Bounds on the spread of a 10a₁ hole in H₂GaNH₂

H₂GaNH₂ has the twofold axis z pointing from Ga to N, and its two ends twisted by τ from the planar (yz) form. It has Ga–H = 1.57 Å, Ga–N = 1.82 Å, N–H′ = 1.01 Å, ∠HGaN = 117°, ∠H′NGa = 124° and τ = 0°. Ĥ is the Coulomb Hamiltonian of 8 electrons (34 more are frozen) in 9 orbitals: 10a₁² 11a₁² 5b₂² 4b₁² of Hartree–Fock (RHF) in cc-pVDZ, and the lowest 5 of the 6 virtual combinations closest to the STO-3G space. Its rounded integrals define a finite-basis problem, not the continuum one. Energies are in eV, with totals counted from E(RHF) = −1979.997 Eh. The Fock levels are 10a₁ −16.59 (42% on Ga), 11a₁ −12.89, 5b₂ −11.49 (60% on H), 4b₁ −10.54 (89% on N), 5b₁ 5.05 (90% on Ga), 12a₁ 8.98 (46% on Ga), 13a₁ 12.19 (61% on Ga), 6b₂ 14.53 (48% on Ga) and 14a₁ 17.82 (48% on H′). Percentages are uncertified weights of orbitals on sets of like atoms and, below, of vectors in excitations i → a of the RHF determinant (only the largest are listed).

ψ is the lowest of 1436 ¹A₁ states (in C₂v). An electron is suddenly removed from 10a₁. Bound the probability F(t) that the ion is left less than t above ψ, from k Lanczos steps on the normalized hole state. Their diagonal and off-diagonal elements a_k and b_k are fixed by its first 2k energy moments (ψ comes from an untimed, verified diagonalization). Bounds are rounded outwards. Widths are taken from the printed bounds; other table entries, intermediate steps and diagnostics use unrounded values.

The 10a₁ spin orbital has occupation 0.9923, and its hole spreads over 1568 ²A₁ states with mean a₁ = 16.942, against Koopmans' 16.59. The variance, b₁² = 3.935², is 21% 11a₁ 4b₁ → 5b₁, 13% 11a₁² → 12a₁ and 11% 10a₁ 11a₁ → 14a₁. By Cantelli, F(13) ≤ 3.935²/(3.935² + 3.942²) ≈ 0.500 and F(25) ≥ 8.058²/(3.935² + 8.058²) ≈ 0.807.

With a₂ = 31.579 and b₂ = 9.752, the orthonormal polynomials at t = 19 are p₁ = 2.058/3.935 = 0.5230 and p₂ = (−12.579×0.5230 − 3.935)/9.752 = −1.0781. So a line at 19 can hold at most 1/(1 + 0.5230² + 1.0781²) ≈ 0.411. It does so when the Lanczos matrix is extended to 3×3 with the diagonal element 19 − 9.752×0.5230/(−1.0781) ≈ 23.7, which gives the rounded weights 0.5669 at 14.6, 0.4106 at 19 and 0.0225 at 38.7. By the Chebyshev–Markov–Stieltjes inequalities, its weight below t, without and with that line, encloses the true one: F(19) is in [0.566, 0.978]. No gap is needed.

The chain goes on with (a, b) = (42.9, 13.1), (52.5, 20.6), …, and 32 steps take 34 ms. The table bounds F(t), and its last row the most that any cell of a fine partition of the energy axis can hold:
t | k = 1 | k = 2 | k = 4 | k = 8 | k = 16 | k = 32
13 | [0, 0.500] | [0, 0.235] | [0, 0.035] | [0, 0.002] | [0, 0.001] | [0, 0.001]
15 | [0, 0.805] | [0, 0.698] | [0, 0.436] | [0, 0.091] | [0, 0.011] | [0, 0.001]
16 | [0, 0.946] | [0, 0.946] | [0.105, 0.907] | [0.602, 0.868] | [0.811, 0.850] | [0.846, 0.847]
17 | [0, 1] | [0.123, 0.971] | [0.602, 0.914] | [0.808, 0.875] | [0.841, 0.853] | [0.846, 0.847]
18 | [0.067, 1] | [0.378, 0.975] | [0.752, 0.919] | [0.833, 0.885] | [0.844, 0.859] | [0.846, 0.847]
19 | [0.214, 1] | [0.566, 0.978] | [0.806, 0.925] | [0.842, 0.899] | [0.845, 0.884] | [0.846, 0.848]
21 | [0.515, 1] | [0.753, 0.983] | [0.847, 0.942] | [0.857, 0.928] | [0.887, 0.913] | [0.901, 0.905]
25 | [0.807, 1] | [0.872, 0.992] | [0.879, 0.988] | [0.899, 0.973] | [0.905, 0.954] | [0.912, 0.917]
any one line | ≤ 1 | ≤ 0.96 | ≤ 0.90 | ≤ 0.87 | ≤ 0.85 | ≤ 0.85

Diagonalization (uncertified) finds the main lines 0.85 at 15.55 (82% 10a₁ hole), 0.040 at 19.17 (62% 11a₁ 4b₁ → 5b₁), 0.032 at 25.83 (30% 11a₁² → 12a₁) and 0.024 at 26.13 (38% 10a₁ 4b₁ → 5b₁). By k = 32, at least 15% of the 10a₁ hole is provably outside its strongest line.

For each hole, the same bounds on F at a window's two ends bound the weight in it:
hole | occupation | a₁ | b₁ | k | heaviest Ritz line | window | weight in it
10a₁ | 0.992 | 16.94 | 3.93 | 32 | 0.846 at 15.55 | 14 to 18 | [0.846, 0.847]
11a₁ | 0.989 | 13.31 | 4.44 | 32 | 0.932 at 12.20 | 10 to 14 | [0.931, 0.932]
5b₂ | 0.988 | 11.69 | 3.77 | 32 | 0.946 at 10.83 | 9 to 13 | [0.946, 0.947]
4b₁ | 0.990 | 10.98 | 5.44 | 32 | 0.919 at 9.46 | 7 to 11 | [0.919, 0.920]